Ground state of a quantum graph with one independent loop and five Dirichlet ends

The wires are AB, AI, BC, BD, CE, CF, FG, FH, GJ, HI, HK, JM, KL, KN, AO, CO, GO, IO, JO of length 1. On each, the Hamiltonian is −d²/dx². At an end marked O, ψ = 0. At the vertices A to N, ψ is continuous and its outgoing slopes add up to zero. Bound the lowest level λ₁.

Bounds are rounded outwards (lower ones down, upper ones up), and the tabulated energies are rounded up. Gaps come from the printed bounds.

The total length is 19, and cutting BD, CE, HK, JM, KL or KN would isolate a part from O, so rearrangement onto an interval with one free end gives λ₁ ≥ π²/1444 ≥ 0.00683.

The torsion function w solves −w″ = 1. Its vertex values, named after the vertices, obey Σ(own − neighbour's)/ℓ = Σℓ/2, summed over a vertex's wires, of lengths ℓ:

6A − 2B − 2I = 3
−2A + 6B − 2C − 2D = 3
−B + 4C − E − F = 2
−2B + 2D = 1
−2C + 2E = 1
−2C + 6F − 2G − 2H = 3
−2F + 6G − 2J = 3
−2F + 6H − 2I − 2K = 3
−2A − 2H + 6I = 3
−2G + 6J − 2M = 3
−2H + 6K − 2L − 2N = 3
−2K + 2L = 1
−2J + 2M = 1
−2K + 2N = 1

So (A, B, C, D, E, F, G, H, I, J, K, L, M, N) = (625, 886, 767, 981, 862, 940, 566, 1202, 704, 473, 1677, 1772, 568, 1772)/190.

wire | ℓ | w, with x from the first end | maximum | ∫w | ∫w²
AB | 1 | 125/38 + 178x/95 − x²/2 | 4.663 at B | 4.060 | 16.64
AI | 1 | 125/38 + 87x/95 − x²/2 | 3.709 at x = 87/95 | 3.581 | 12.84
BC | 1 | 443/95 − 12x/95 − x²/2 | 4.663 at B | 133/30 | 19.69
BD | 1 | 443/95 + x − x²/2 | 5.163 at D | 4.996 | 24.99
CE | 1 | 767/190 + x − x²/2 | 4.537 at E | 4.370 | 19.12
CF | 1 | 767/190 + 134x/95 − x²/2 | 94/19 at F | 4.575 | 21.01
FG | 1 | 94/19 − 279x/190 − x²/2 | 94/19 at F | 4.046 | 16.70
FH | 1 | 94/19 + 357x/190 − x²/2 | 6.326 at H | 5.720 | 32.88
GJ | 1 | 283/95 + x/95 − x²/2 | 2.979 at x = 1/95 | 2.818 | 7.96
HI | 1 | 601/95 − 403x/190 − x²/2 | 6.326 at H | 5.099 | 26.57
HK | 1 | 601/95 + 3x − x²/2 | 8.826 at K | 7.660 | 59.19
JM | 1 | 473/190 + x − x²/2 | 2.989 at M | 2.823 | 7.99
KL | 1 | 1677/190 + x − x²/2 | 9.326 at L | 9.160 | 83.92
KN | 1 | 1677/190 + x − x²/2 | 9.326 at N | 9.160 | 83.92
AO | 1 | 125/38 − 53x/19 − x²/2 | 125/38 at A | 1.728 | 3.89
CO | 1 | 767/190 − 336x/95 − x²/2 | 4.037 at C | 2.102 | 5.78
GO | 1 | 283/95 − 471x/190 − x²/2 | 2.979 at G | 1.573 | 3.21
IO | 1 | 352/95 − 609x/190 − x²/2 | 3.705 at I | 1.936 | 4.89
JO | 1 | 473/190 − 189x/95 − x²/2 | 2.489 at J | 1.328 | 2.28

For a positive function, the least value of −w″/w is a lower bound (Barta), so λ₁ ≥ 1/max w ≥ 0.1072. As a trial state, w gives λ₁ ≤ ∫w/∫w² ≈ 81.17/453.5, at most 0.1790.

Grounding one more vertex (ψ = 0 there) gives a lowest level of at most λ₂. The new torsion function peaks at 327/40 for A, 8.255 for B, 125/16 for C, 8.782 for D, 8.724 for E, 154/25 for F, 25/3 for G, 3.778 for H, 6.832 for I, 8.992 for J, 4.253 for K, 4.535 for L, 9.172 for M and 4.535 for N. With H grounded it has A = 669/338, B = 554/169, C = 67/26, D = 1277/338, E = 40/13, F = 330/169, G = 301/169, I = 196/169, J = 639/338, K = 5/2, L = 3, M = 404/169, N = 3 and peaks at D, so Barta gives λ₂ ≥ 0.264.

With more digits, the energy of w is 81.1675/453.473 ≈ 0.17899, and its variance is 19/453.473 − 0.17899² ≈ 0.009861. Temple's bound is 0.17899 − 0.009861/(0.264 − 0.17899), so λ₁ ≥ 0.0629, no better than Barta's 0.1072. Each further step solves −v″ = w and replaces w by v. The table gives its energy and variance, and Temple's bound both with λ₂ ≥ 0.264 and with λ₂ ≥ 0.392, which an exact count of levels proves.

step | upper | variance | lower, with 0.264 | with 0.392 | smaller gap/upper | time so far
1 | 0.178991 | 0.009861 | 0.0629 | 0.1326 | 26% | <1 ms
2 | 0.1613 | 0.000771 | 0.1537 | 0.1579 | 2.1% | 3 ms
3 | 0.158688 | 0.000114 | 0.15760 | 0.15819 | 0.31% | 5 ms
4 | 0.158291 | 1.8×10⁻⁵ | 0.158120 | 0.158213 | 0.049% | 9 ms